Critical couplings of the tail 1/r⁸ with interior r² in two dimensions, from Birman–Schwinger traces

In the continuum in two dimensions, H = −∇² − g v(r) (ħ = 1, mass ½), with v(r) = r² for r < 1 and v(r) = 1/r⁸ beyond. Bound states with |m| = 1 appear at couplings g₁ < g₂ < …. Bound the first two from the sums Tₙ = Σⱼ gⱼ⁻ⁿ, then repeat for |m| = 2 and for |m| = 3.

Bounds are rounded outwards (lower ones down, upper ones up). Percentages come from the printed numbers.

At zero energy and r < 1 the radial function is r f, with f″ + 3f′/r = −g v f and f(0) = 1, and for r > 1 the decaying radial function is h/r, with h″ − h′/r = −g v h and h(∞) = 1. They match when the Jost function D(g) = f h + (f′h − f h′)/2, at r = 1, vanishes. In f = Σ(−g)ⁿfₙ and h = Σ(−g)ⁿhₙ, each order multiplies by v and then turns r^p into r^(p+2)/((p + 2)(p + 4)) inside, and r^(−p) into r^(2−p)/((p − 2)p) outside. With D = Σ(−g)ⁿdₙ:

f₁ = r⁴/24 and h₁ = 1/(48r⁶), so at r = 1, f₁ = 1/24, f₁′ = 1/6, h₁′ = −1/8
d₁ = 1/8 + 1/12 = 5/24 ≈ 0.2083333
f₂ = r⁸/1920 and h₂ = 1/(8064r¹²), so at r = 1, f₂ = 1/1920, f₂′ = 1/240, h₂′ = −1/672
d₂ = 1/384 + 1/192 + 1/1152 = 5/576 ≈ 0.008680556
f₃ = r¹²/322560 and h₃ = 1/(2903040r¹⁸), so at r = 1, f₃ = 1/322560, f₃′ = 1/26880, h₃′ = −1/161280
d₃ = 1/46080 + 1/11520 + 1/21504 + 1/290304 = 23/145152 ≈ 0.0001584546
d₄ = 13/7962624, d₅ ≈ 1.082405×10⁻⁸

Decimals are shown rounded, and later steps use unrounded values. D is the determinant Π(1 − g/gⱼ) of a positive kernel, so T₁ = d₁, T₂ = d₁T₁ − 2d₂, and so on by Newton's identities:

T₂ = 25/576 − 5/288 = 5/192 ≈ 0.02604167
T₃ = 25/4608 − 25/13824 + 23/48384 = 11/2688 ≈ 0.004092262
T₄ = 55/64512 − 25/110592 + 115/3483648 − 13/1990656 = 337/516096 ≈ 0.0006529793
T₅ ≈ 0.0001043547

Positivity means Tₙ^(−1/n) < g₁ < Tₙ₋₁/Tₙ. By Bonferroni's inequalities, the first zero of D cut off at order n is a lower bound for odd n and an upper one for even n. A validated node count gives 6.2560469 < g₁ < 6.2560470, and brackets give each printed bound's relative error, from the middle of that interval.

n | Tₙ^(−1/n) | Tₙ₋₁/Tₙ | zero at order n
1 | 4.80 (23%) | none | 4.80 (23%)
2 | 6.196 (0.96%) | 8.00 (28%) | 6.64 (6.1%)
3 | 6.2519 (0.066%) | 6.37 (1.8%) | 6.235 (0.34%)
4 | 6.25568 (0.0059%) | 6.268 (0.19%) | 6.25692 (0.014%)
5 | 6.256012 (0.00056%) | 6.2574 (0.022%) | 6.256021 (0.00041%)

Four traces also define a 2×2 Ritz problem, (T₁ − gT₂)(T₃ − gT₄) = (T₂ − gT₃)², or g² − (20440/179)g + 120960/179 = 0. Its roots G₁ ≈ 6.26111 and G₂ ≈ 107.93 give g₁ ≤ 6.2612, 2.3 times closer than T₃/T₄, and g₂ ≤ 108.0. Taking G₂⁻⁴ ≈ 7.37×10⁻⁹ out of T₄ raises that trace's bound from 6.255688 to g₁ ≥ 6.255706, which removes 5.0% of its error. Taking G₁⁻² ≈ 0.025509 out of T₂ gives g₂ ≥ 43.3, which is 16% below the node count's g₂ ≈ 51.352.

For |m| = 2, the divisors are (p + 2)(p + 6) and (p − 2)(p + 2), and D = f h + (f′h − f h′)/4:
f₁ = r⁴/32 and h₁ = 1/(60r⁶), so at r = 1, f₁ = 1/32, f₁′ = 1/8, h₁′ = −1/10
d₁ = 1/16 + 1/24 = 5/48 ≈ 0.1041667
f₂ = r⁸/3072 and h₂ = 1/(11520r¹²), so at r = 1, f₂ = 1/3072, f₂′ = 1/384, h₂′ = −1/960
d₂ = 1/1024 + 7/3840 + 1/2880 = 29/9216 ≈ 0.003146701
f₃ = r¹²/589824 and h₃ = 1/(4561920r¹⁸), so at r = 1, f₃ = 1/589824, f₃′ = 1/49152, h₃′ = −1/253440
d₃ = 1/147456 + 1/40960 + 1/73728 + 1/829440 = 61/1327104 ≈ 0.00004596475
d₄ = 4465/11211374592
T₂ = 25/2304 − 29/4608 = 7/1536 ≈ 0.004557292
T₃ = 35/73728 − 145/442368 + 61/442368 = 7/24576 ≈ 0.0002848307
T₄ = 35/1179648 − 203/14155776 + 305/63700992 − 4465/2802843648 = 641/34603008 ≈ 0.00001852440
Then g² − (33568/175)g + 67584/25 = 0, so 15.2429 ≤ g₁ ≤ 15.317 and, from T₂, 58.2 ≤ g₂ ≤ 177.

For |m| = 3, the divisors are (p + 2)(p + 8) and (p − 2)(p + 4), and D = f h + (f′h − f h′)/6:
f₁ = r⁴/40 and h₁ = 1/(72r⁶), so at r = 1, f₁ = 1/40, f₁′ = 1/10, h₁′ = −1/12
d₁ = 1/24 + 1/36 = 5/72 ≈ 0.06944444
f₂ = r⁸/4480 and h₂ = 1/(15552r¹²), so at r = 1, f₂ = 1/4480, f₂′ = 1/560, h₂′ = −1/1296
d₂ = 1/1920 + 1/1080 + 1/5184 = 17/10368 ≈ 0.001639660
f₃ = r¹²/967680 and h₃ = 1/(6718464r¹⁸), so at r = 1, f₃ = 1/967680, f₃′ = 1/80640, h₃′ = −1/373248
d₃ = 1/322560 + 1/96768 + 11/1866240 + 1/1679616 = 937/47029248 ≈ 0.00001992377
d₄ = 2015/13544423424
T₂ = 25/5184 − 17/5184 = 1/648 ≈ 0.001543210
T₃ = 5/46656 − 85/746496 + 937/15676416 = 13/244944 ≈ 0.00005307336
T₄ = 65/17635968 − 17/6718464 + 4685/3386105856 − 2015/3386105856 = 1097/564350976 ≈ 1.943826×10⁻⁶
Then g² − (407673/1405)g + 10015488/1405 = 0, so 26.782 ≤ g₁ ≤ 27.10 and, from T₂, 74.2 ≤ g₂ ≤ 264.

In these two cases node counts give g₁ ≈ 15.2503 and 26.822, and g₂ ≈ 73.502 and 98.455, so g₂/g₁ goes from 8.21 to 4.82 and 3.67. Bargmann's 1/T₁ now falls short of g₁ by 37% and 46%, and T₂^(−1/2) by 2.9% and 5.1%. Since 27.10 < 43.3, the first |m| = 3 level binds before the second |m| = 1 level.